Band bottom of a hexagonal array of quantum dots with plane group p31m

A particle in the infinite continuum has H = −∇²/(4π²) + V. The cell is spanned by two unit vectors 120° apart. With centres in fractional coordinates, V = −8 in discs of radius 0.13 centred at (1/6, 2/3), (1/3, 1/2), (1/2, 1/3), (1/2, 5/6), (2/3, 1/6) and (5/6, 1/2); and V = 0 elsewhere. Bound its least energy E₀.

Bounds are rounded outwards (lower ones down, upper ones up), and each term in a sum's upper bound is rounded up. Percentage widths come from the printed numbers.

The discs fill f = 6×π×0.13²/(√3/2) ≈ 0.36784 of the cell. So ⟨V⟩ ≈ −2.943, its variance is σ² ≈ 14.88, and −8 ≤ E₀ ≤ −2.94. Wave vectors are listed in the reciprocal basis, so exp(2πi G·r) is periodic for integers G = (h, j), and |G|² = (4/3)[h² + hj + j²]. The ground state is periodic, and every wave but the constant has kinetic energy t = |G|² ≥ 4/3. Temple's bound fails, since 4/3 − 8 doesn't exceed ⟨V⟩. Capping all those t at 4/3 lowers H to 4/3 + V minus 4/3 times the projector on the constant. So E is a lower bound if 4/3 + V − E is positive, with harmonic mean at least 4/3. At E = −7.22 that mean is 1/(0.36784/(4/3 − 0.78) + 0.63216/(4/3 + 7.22)) ≈ 1.354.

The Fourier coefficients are V(G) = V f F S, where F = 2J₁(x)/x at x = 2π|G| × radius, and S is the mean of exp(−2πi G·r) over the centres. Let w sum |V(G)|² over a set of equivalent G, so that by Parseval the w total σ². Among the first shells, it vanishes for (2, 0) and (4, 0). Off the constant, H ≥ t − 8, so by the Schur complement any E below −20/3 with Σ w/(t − 8 − E) ≤ ⟨V⟩ − E is a lower bound. Try E = −7.9, with F and w calculated from unrounded values:

G | count | t | x | F | S | w | w/(t − 0.1) ≤
(1, 0) | 6 | 4/3 | 0.94 | 0.893 | −0.333 | 4.602 | 3.732
(1, 1) | 6 | 4 | 1.63 | 0.702 | 0.167 + 0.289i | 2.841 | 0.729
(2, 1) | 12 | 28/3 | 2.50 | 0.399 | 0.167 − 0.289i | 1.841 | 0.200
(3, 0) | 6 | 12 | 2.83 | 0.283 | −0.333 | 0.461 | 0.039
(2, 2) | 6 | 16 | 3.27 | 0.143 | −0.5 + 0.866i | 1.067 | 0.068
(3, 1) | 12 | 52/3 | 3.40 | 0.105 | 0.167 − 0.289i | 0.128 | 0.008

The remaining 3.94, or 26% of σ², has t ≥ 76/3 and adds at most 0.157. The total, 4.933, is under ⟨V⟩ − E ≥ 4.957, so E₀ ≥ −7.9, which is worse than −7.22.

In real space, cut out a disc of radius 0.144 around each dot, with a free (Neumann) wall, which can only lower the energy. These don't overlap, and H ≥ 0 between them. At E = −6.69 the radial solution J₀(qr) has q ≈ 7.191, no node, and u′/u ≈ −3.79 at r = 0.13. The outer solution, with decay rate 16.25 and no slope at the wall, has the lower value −3.83 there. Joined, they make a positive u with Hu ≥ Eu, so E₀ ≥ −6.69, which is better than −7.22.

Now keep all waves below t = Λ, and write [g] for a function's matrix in them. Schur's bound subtracts ([V²] − [V]²)/(Λ − 8 − E) from [V]. Capping the kinetic energy at Λ replaces [V] by [1/(Λ + V − E)]⁻¹ − Λ + E, since a positive g is at least [1/g]⁻¹. Either way, E is a lower bound if t plus that matrix has no eigenvalue below E.

waves | Λ | Ritz (upper) | Schur | capped | width/(⟨V⟩ − E₀) | time
1 | 4/3 | −2.94 | −9.09 | −7.22 | 180% | 6 ms
7 | 4 | −4.20 | −8.04 | −6.41 | 93% | 7 ms
19 | 28/3 | −4.83 | −6.45 | −5.82 | 42% | 8 ms
73 | 28 | −5.27 | −5.47 | −5.45 | 7.6% | 29 ms
199 | 76 | −5.313 | −5.354 | −5.352 | 1.6% | 0.2 s
595 | 676/3 | −5.3242 | −5.3311 | −5.3310 | 0.29% | 3.0 s

So −5.3310 ≤ E₀ ≤ −5.3242. The table's percentages take ⟨V⟩ − E₀ as 2.3812. From 73 waves on, the width falls about as Λ^−1.6. The Ritz state has kinetic energy 1.1, and 80% of its weight in the discs, which fill 37%.

Second-order perturbation theory has Σw/t ≈ 3.452 + 0.710 + 0.197 + 0.038 + 0.067 + 0.007, plus at most 0.156. Its energy, in [−7.57, −7.41], is provably too low.

At other strengths:

V scaled by | ⟨V⟩ | capped, one wave | E₀ from 199 waves
−1 | 2.94 | 0.44 | [0.802, 0.806]
0.25 | −0.74 | −1.38 | [−0.986, −0.983]
1 | −2.94 | −7.22 | [−5.352, −5.313]
4 | −11.77 | −31.18 | [−27.03, −26.77]